Bazley's bounds for two electrons on a sphere, with truncated Coulomb repulsion

Two electrons on the surface of a sphere in ℝ³ have H = −½(∇₁² + ∇₂²) + V, with V = 5/(1 + r) along the chord r, for unit radius. E is the second level of symmetry ¹P°, whose states are functions of r times z₁ + z₂.

Bounds are rounded outwards (lower ones down, upper ones up). Gaps and other percentages come from the printed numbers.

Write the state as f(r) times the free state with orbital momenta 0 and 1. On f, H = 1 + K + V, and means ⟨…⟩ have the weight r(4 − r²) on [0, 2]. Here Krᵏ = ¼k(k + 4) rᵏ − k² rᵏ⁻², so Kr² = −4 + 3r² and Kr⁴ = −16r² + 8r⁴. ⟨Krᵏ⟩ = 0 and ⟨r⟩ = 16/15 give ⟨r²⟩ = 4/3, ⟨r³⟩ = 64/35, ⟨r⁴⟩ = 8/3, ⟨r⁵⟩ = 256/63, ⟨r⁶⟩ = 32/5, ⟨r⁷⟩ = 1024/99, ⟨r⁸⟩ = 256/15 and ⟨r⁹⟩ = 4096/143.

K has eigenfunctions f₀ = 1, f₁ = 1 − (3/4)r² and f₂ = 1 − 2r² + (5/8)r⁴, at 0, 3 and 8, and ⟨f₁²⟩ = ⟨1 − (3/2)r² + (9/16)r⁴⟩ = 1 − 2 + 3/2 = 1/2 and ⟨f₂²⟩ = ⟨1 − 4r² + (21/4)r⁴ − (5/2)r⁶ + (25/64)r⁸⟩ = 1 − 16/3 + 14 − 16 + 20/3 = 1/3. If P projects on the first n, Schwarz's inequality gives Bazley's V ≥ P(PV⁻¹P)⁻¹P. K plus this smaller operator is an n × n matrix with all other levels untouched, so its levels are lower bounds. V⁻¹ = (1 + r)/5 needs
⟨f₀|1 + r|f₀⟩ = ⟨1 + r⟩ = 1 + 16/15 = 31/15
⟨f₀|1 + r|f₁⟩ = ⟨1 + r − (3/4)r² − (3/4)r³⟩ = 1 + 16/15 − 1 − 48/35 = −32/105
⟨f₁|1 + r|f₁⟩ = ⟨1 + r − (3/2)r² − (3/2)r³ + (9/16)r⁴ + (9/16)r⁵⟩ = 233/210
⟨f₀|1 + r|f₂⟩ = ⟨1 + r − 2r² − 2r³ + (5/8)r⁴ + (5/8)r⁵⟩ = −16/315
⟨f₁|1 + r|f₂⟩ = ⟨1 + r − (11/4)r² − (11/4)r³ + (17/8)r⁴ + (17/8)r⁵ − (15/32)r⁶ − (15/32)r⁷⟩ = −608/3465
⟨f₂|1 + r|f₂⟩ = ⟨1 + r − 4r² − 4r³ + (21/4)r⁴ + (21/4)r⁵ − (5/2)r⁶ − (5/2)r⁷ + (25/64)r⁸ + (25/64)r⁹⟩ = 33751/45045.
Normalized, V⁻¹ ≈ [[0.4133, −0.08620, −0.01760], [−0.08620, 0.4438, −0.08596], [−0.01760, −0.08596, 0.4496]], which is inverted before rounding.
For n = 2, inverting and adding K gives [[2.521, 0.490], [0.490, 5.348]], with second eigenvalue 3.9345 + √(1.4135² + 0.490²) ≈ 5.431 < 8, so E − 1 ≥ 5.430.
For n = 3, inverting and adding K gives [[2.5389, 0.5321, 0.2011], [0.5321, 5.4514, 0.4896], [0.2011, 0.4896, 10.3259]], with second eigenvalue 5.490 < 15, so E − 1 ≥ 5.490.

Rayleigh–Ritz in the same functions gives upper bounds. Here are the bounds on E − 1, with gaps relative to V's shift of this level, about 2.51.
n | lower | upper | gap
2 | 5.430 | 5.578 | 5.9%
3 | 5.490 | 5.510 | 0.80%
4 | 5.4999 | 5.5064 | 0.26%
8 | 5.50514 | 5.50564 | 0.020%
16 | 5.505584 | 5.505618 | 0.0014%
32 | 5.5056155 | 5.5056177 | 8.8×10⁻⁵%
The last step divides the gap by 0.0014/(8.8×10⁻⁵) ≈ 16, and 97% of the rest is the lower bound's, measured from the middle of the final enclosure. Inner projections and Rayleigh–Ritz on 8 powers of r, odd ones included (40 ms), give 5.505617616 ≤ E − 1 ≤ 5.505617639. Altogether 6.505617616 ≤ E ≤ 6.505617639.